XY ladder of six spins with a mode that reaches three spins

With Pauli matrices X, Y, Z, and no cut-off on the quanta, whose energy is the unit,
H = h + a†a + gV(a + a†), g = 0.4,
h = 0.25(Z₁ + Z₂ + Z₃ + Z₄ + Z₅ + Z₆) + 0.5(X₁X₂ + Y₁Y₂ + X₁X₄ + Y₁Y₄ + X₂X₃ + Y₂Y₃ + X₂X₅ + Y₂Y₅ + X₃X₆ + Y₃Y₆ + X₄X₅ + Y₄Y₅ + X₅X₆ + Y₅Y₆),
V = Z₂ + Z₄ + Z₅.
Enclose the lowest energy E.

Bounds are rounded outwards (lower ones down, upper ones up). Gaps come from the printed numbers.

h has the lowest level −4.5343. With |A|² = A†A, dropping |a + gV|² leaves h − 0.16V² ≥ −4.898, where
V² = 3 + 2(Z₂Z₄ + Z₂Z₅ + Z₄Z₅).
The bound ignores the commutators
C = [h, V] = −i(X₁Y₂ − Y₁X₂ + X₁Y₄ − Y₁X₄ − X₂Y₃ + Y₂X₃ − X₅Y₆ + Y₅X₆),
D = [V, C] = −2(X₁X₂ + Y₁Y₂ + X₁X₄ + Y₁Y₄ + X₂X₃ + Y₂Y₃ + X₅X₆ + Y₅Y₆),
C†C = 8 − 2(Z₁Z₂ − X₁X₃ − Y₁Y₃ + Z₁Z₄ + Z₂Z₃ − X₂X₄ − Y₂Y₄ + Z₅Z₆) − 2(X₁X₂Y₃Y₄ − X₁Y₂X₃Y₄ − Y₁X₂Y₃X₄ + Y₁Y₂X₃X₄ + X₁Y₂X₅Y₆ − X₁Y₂Y₅X₆ − Y₁X₂X₅Y₆ + Y₁X₂Y₅X₆ + X₁Y₄X₅Y₆ − X₁Y₄Y₅X₆ − Y₁X₄X₅Y₆ + Y₁X₄Y₅X₆ − X₂Y₃X₅Y₆ + X₂Y₃Y₅X₆ + Y₂X₃X₅Y₆ − Y₂X₃Y₅X₆).

Eigenstates have ⟨[H, Va]⟩ = ⟨(C − V)a − gV²⟩ = 0. Adding cg times this and its adjoint turns the square into |a + g(1 − c)V − gcC|², and leaves h − g²[(1 + c²)V² − c(1 − c)D + c²C†C]. Its lowest level, a lower bound on E for any c, is at least −4.793 at c = 0.1, −4.772 at 0.15, −4.771 at 0.2, −4.792 at 0.25 and −4.835 at 0.3 (near the best of eleven values tried, 20 ms in all). For c = 0.2 the operator is
h − 0.1664V² + 0.0256D − 0.0064C†C = −0.5504 + 0.25(Z₁ + Z₂ + Z₃ + Z₄ + Z₅ + Z₆) + 0.4488(X₁X₂ + Y₁Y₂ + X₁X₄ + Y₁Y₄ + X₂X₃ + Y₂Y₃ + X₅X₆ + Y₅Y₆) + 0.0128(Z₁Z₂ − X₁X₃ − Y₁Y₃ + Z₁Z₄ + Z₂Z₃ − X₂X₄ − Y₂Y₄ + Z₅Z₆) − 0.3328(Z₂Z₄ + Z₂Z₅ + Z₄Z₅) + 0.5(X₂X₅ + Y₂Y₅ + X₃X₆ + Y₃Y₆ + X₄X₅ + Y₄Y₅) + 0.0128(X₁X₂Y₃Y₄ − X₁Y₂X₃Y₄ − Y₁X₂Y₃X₄ + Y₁Y₂X₃X₄ + X₁Y₂X₅Y₆ − X₁Y₂Y₅X₆ − Y₁X₂X₅Y₆ + Y₁X₂Y₅X₆ + X₁Y₄X₅Y₆ − X₁Y₄Y₅X₆ − Y₁X₄X₅Y₆ + Y₁X₄Y₅X₆ − X₂Y₃X₅Y₆ + X₂Y₃Y₅X₆ + Y₂X₃X₅Y₆ − Y₂X₃Y₅X₆).

The adiabatic bound works with the coordinate q = (a + a†)/2 instead. The zero-point energy of an oscillator of frequency κ gives a†a ≥ (1 − κ²)q² − (1 − κ)/2, and what is left can be minimized at each q. The lowest level of h + 0.8qV is concave in q, so it lies above its chords, and its slope is at most 2.4 in size. At q = −1.4, −1.2, …, 1.4 it is at least −5.306, −5.092, −4.916, −4.775, −4.669, −4.594, −4.55, −4.535, −4.581, −4.769, −4.987, −5.236, −5.513, −5.816, −6.145. With κ = 0.4 the worst piece is −4.24 − 1.245q + 0.84q² − 0.3, at q ≈ 0.741, so E ≥ −5.002. A finer and wider grid gives −4.999 at κ = 0.4, and a coherent state at q = 0.55 gives E ≤ −4.626.

Ritz gives −4.612 with 1 quantum, −4.675 with 2, −4.7010 with 4 and −4.7025603 with 8. From below, E ≥ x if every 64×64 pivot Fₙ = h + n − x − (n + 1)g²VFₙ₊₁⁻¹V is positive, where a completed square shows Fₙ ≥ n/2 for large n. With that and Ritz at 18 quanta, E is in [−4.7025613, −4.7025612] (0.1 s). Relative to the shift from h's level (≈ 0.168) the gaps are 116% (square), 41% (commutator) and 176% (adiabatic).

uncertified means | h | V² | D | C†C
lowest level at c = 0 | −4.31 | 3.68 | 9.17 | 12.77
at c = 0.2 | −4.29 | 3.77 | 9.03 | 12.99
Ritz state, with ⟨a†a⟩ ≈ 0.35 | −4.25 | 3.66 | 8.78 | 13.75

As g varies, with the lower bounds on the left:
g | square | commutator (c) | adiabatic (κ) | E | coherent state
0.1 | −4.552 | −4.542 (0.2) | −4.560 (0.95) | [−4.539, −4.538] | −4.534
0.2 | −4.604 | −4.566 (0.2) | −4.643 (0.8) | [−4.552, −4.551] | −4.534
0.3 | −4.697 | −4.608 (0.2) | −4.790 (0.6) | [−4.576, −4.575] | −4.534
0.4 | −4.898 | −4.771 (0.2) | −4.999 (0.4) | [−4.703, −4.702] | −4.626
0.6 | −5.873 | −5.686 (0.15) | −5.988 (0.1) | [−5.572, −5.571] | −5.507
0.8 | −7.978 | −7.947 (0.05) | −8.391 (0.05) | [−7.908, −7.907] | −7.900